Local energies for the spin-3/2 XXZ model on an open chain of three sites

The bonds ⟨ij⟩ are 1–2, 2–3. H = Σ J [SᵢˣSⱼˣ + SᵢʸSⱼʸ + Δ SᵢᶻSⱼᶻ], in the sector whose total Sᶻ is N below its maximum. Enclose the lowest eigenvalue E₀ for
  N = 3; J = 4; Δ = 2

Bounds are rounded outwards (lower ones down, upper ones up). Percentages come from the rounded numbers as printed.

Turn site 2 by π about z, which reverses the sign of the transverse terms (Marshall). Label each site by its number m of steps down from Sᶻ = 3/2, and write each coefficient as ψ times the root of the product of the binomial coefficients C(3, m). No off-diagonal element is positive, so by Perron–Frobenius some ground state is nonnegative and has every symmetry. Up to the site permutation (1 3), the amplitudes (with their weights) are ψ₁ on 300 (2), ψ₂ on 210 (18), ψ₃ on 201 (18), ψ₄ on 120 (18), ψ₅ on 111 (27), ψ₆ on 030 (1). The weight w counts the configurations that share an amplitude, times that product. H is symmetric for the squared norm Σ wψ², and ⟨H⟩ = Σ wψ(Hψ)/Σ wψ². On the amplitudes, H acts as
  (Hψ)₁ = −18ψ₂
  (Hψ)₂ = −2ψ₁ + 4ψ₂ − 6ψ₃ − 8ψ₄
  (Hψ)₃ = −6ψ₂ − 12ψ₅
  (Hψ)₄ = −8ψ₂ − 8ψ₄ − 12ψ₅ − 2ψ₆
  (Hψ)₅ = −8ψ₃ − 8ψ₄ + 4ψ₅
  (Hψ)₆ = −36ψ₄ − 36ψ₆
The row sums are −18, −12, −18, −30, −12, −72, so E₀ ≥ −72 (Gershgorin).

For any positive ψ, the lowest level is a weighted average of the entry-by-entry ratios Hψ/ψ, as the overlap of ψ with that nonnegative ground state shows. So the least ratio is a lower bound (Barta), while ⟨H⟩ is an upper bound. ψ = (1, 1, 1, 1, 1, 6) gives Hψ = (−18, −12, −18, −40, −12, −252), with ratios −18, −12, −18, −40, −12, −42. The least gives E₀ ≥ −42, and ⟨H⟩ = (−36 − 216 − 324 − 720 − 324 − 1512)/(2 + 18 + 18 + 18 + 27 + 36) = −3132/119 ≤ −26.3193.

ψ = (1, 1, 1, 2, 1, 20) gives Hψ = (−18, −20, −18, −76, −20, −792), with ratios −18, −20, −18, −38, −20, −39.6. The least gives E₀ ≥ −198/5 = −39.6, and ⟨H⟩ = (−36 − 360 − 324 − 2736 − 540 − 15840)/(2 + 18 + 18 + 72 + 27 + 400) = −6612/179 ≤ −36.9385.

ψ = (1, 1, 1, 4, 1, 51) gives Hψ = (−18, −36, −18, −154, −36, −1980), with ratios of about −18, −36, −18, −38.5, −36, −38.82. The least gives E₀ ≥ −660/17 ≥ −38.8236, and ⟨H⟩ = (−36 − 648 − 324 − 11088 − 972 − 100980)/(2 + 18 + 18 + 288 + 27 + 2601) ≤ −38.6079.

Hence −38.8236 ≤ E₀ ≤ −38.6079, a gap of 8.3% of the trial energy's depth below the best unsymmetrized configuration (at −36). Numerically (uncertified) E₀ ≈ −38.7065, so the lower bound has 54% of the slack.